Proving the ground-state spin of a triangular bipyramid as a site energy varies

The five sites have one orbital each, and the nine bonds are 1–2–3–4, 1–3, 1–4, 1–5, 2–4, 2–5 and 3–5. The Hamiltonian is H = −t Σ hᵢⱼ + Σ εᵢnᵢ + U Σ nᵢ↑nᵢ↓, where hᵢⱼ = Σσ (c†ᵢσ cⱼσ + h.c.) hops along a bond. Here t = −1 and U = 8, so energies are in units of |t|. The site energy εᵢ is −3 on sites 4 and 5, and 0 elsewhere.

Let H(λ) be this Hamiltonian with the energy of sites 1 and 2 raised by λ. E(S) is the finite model's lowest energy with four electrons and total spin S. Which spin is lowest at each point of 0.5 ≤ λ ≤ 5?

Lower bounds are rounded down, intervals where the spin is proved are rounded inwards, and those that contain a crossing outwards. Percentages come from the printed intervals.

Values on a grid prove nothing in between, but each E is a minimum of functions linear in λ, and so is concave. It therefore lies above the chord through any two lower bounds, between their points, and below the straight line ⟨H(λ)⟩ of any one trial state, whose slope is that state's occupation of the shifted sites. The lower bounds below come from verified Cholesky factorizations (the numbers of multiplets are 50 for S = 0, 45 for S = 1 and five for S = 2; 0.2 s in all), and the lines from the lowest state at each point, rounded upwards.

λ | E(0) ≥ | line above E(0) | E(1) ≥ | line above E(1) | E(2) ≥ | line above E(2)
0.5 | −7.8119 | −8.4111 + 1.1985λ | −8.2816 | −8.9682 + 1.3734λ | −8.2993 | −8.9867 + 1.3751λ
1 | −7.2345 | −8.3551 + 1.1207λ | −7.6100 | −8.9242 + 1.3144λ | −7.6243 | −8.9502 + 1.3261λ
1.5 | −6.6849 | −8.3081 + 1.0823λ | −6.9659 | −8.8611 + 1.2636λ | −6.9724 | −8.8959 + 1.2825λ
1.8 | −6.3624 | −8.2851 + 1.0682λ | −6.5909 | −8.8176 + 1.2372λ | −6.5912 | −8.8573 + 1.259λ
2 | −6.1495 | −8.2715 + 1.0611λ | −6.3451 | −8.7872 + 1.2212λ | −6.3409 | −8.8297 + 1.2445λ
3 | −5.1510 | −7.2492 + 0.6995λ | −5.2210 | −8.3984 + 1.0592λ | −5.1282 | −8.6805 + 1.1842λ
3.19 | −5.0198 | −7.1937 + 0.6816λ | −5.0200 | −8.3883 + 1.056λ | −4.9041 | −8.6514 + 1.1748λ
3.5 | −4.8131 | −7.0937 + 0.6517λ | −4.6935 | −8.3725 + 1.0512λ | −4.5422 | −8.6043 + 1.1607λ
5 | −3.9479 | −6.4543 + 0.5013λ | −3.7898 | −6.0889 + 0.4599λ | −2.8425 | −8.3913 + 1.1098λ

The lines above E(0) from λ = 3.5 and 5 meet at λ ≈ 4.25133, at a height of −4.3231. The nearest rival chord, under E(1), is at −4.2408 there and clears both ends too, so S = 0 on that whole interval. Between λ = 1.5 and 1.8, the chord under E(1) minus the line −8.8959 + 1.2825λ above E(2) goes from 0.00625 to −0.0035, which gives S = 2 from 1.5 up to 1.692. Between λ = 2 and 1.8, the chord under E(2) minus the line −8.7872 + 1.2212λ above E(1) goes from 0.0039 to −0.00216, which gives S = 1 from 2 down to 1.872. Between λ = 3.5 and 3.19, the chord under E(1) minus the line −7.0937 + 0.6517λ above E(0) goes from 0.11925 to −0.005223, which gives S = 0 from 3.5 down to 3.204. The points were chosen one at a time, each near the middle of a stretch that was still open, skipping any where the two lowest E(S) nearly tie numerically at both ends. Using every interval's chords and the lines from its two ends, they decide this much:

point added | proved | share of the range left open
0.5 and 5 | S = 2 on (0.5, 0.54); S = 0 on (4.69, 5) | 92%
2 | S = 2 on (0.5, 0.7); S = 1 on (1.96, 2.07); S = 0 on (4.55, 5) | 83%
3 | S = 2 on (0.5, 0.7); S = 1 on (1.96, 3.15); S = 0 on (4.27, 5) | 53%
1.5 | S = 2 on (0.5, 0.79) and (1.32, 1.65); S = 1 on (1.91, 3.15); S = 0 on (4.27, 5) | 42%
3.5 | S = 2 on (0.5, 0.79) and (1.32, 1.65); S = 1 on (1.91, 3.18); S = 0 on (3.2, 5) | 18%
1 | S = 2 on (0.5, 1.65); S = 1 on (1.91, 3.18); S = 0 on (3.2, 5) | 6.2%
1.8 | S = 2 on (0.5, 1.806); S = 1 on (1.84, 3.182); S = 0 on (3.198, 5) | 1.1%
3.19 | S = 2 on (0.5, 1.806); S = 1 on (1.84, 3.189); S = 0 on (3.192, 5) | 0.82%

The quintet and the triplet cross somewhere in 1.806 ≤ λ ≤ 1.840. At λ = 1.8 their lines' slopes are 1.259 and 1.2372, so raising λ favours the triplet. The triplet and the singlet cross somewhere in 3.189 ≤ λ ≤ 3.192. At λ = 3.19 their lines' slopes are 1.056 and 0.6816, so raising λ favours the singlet.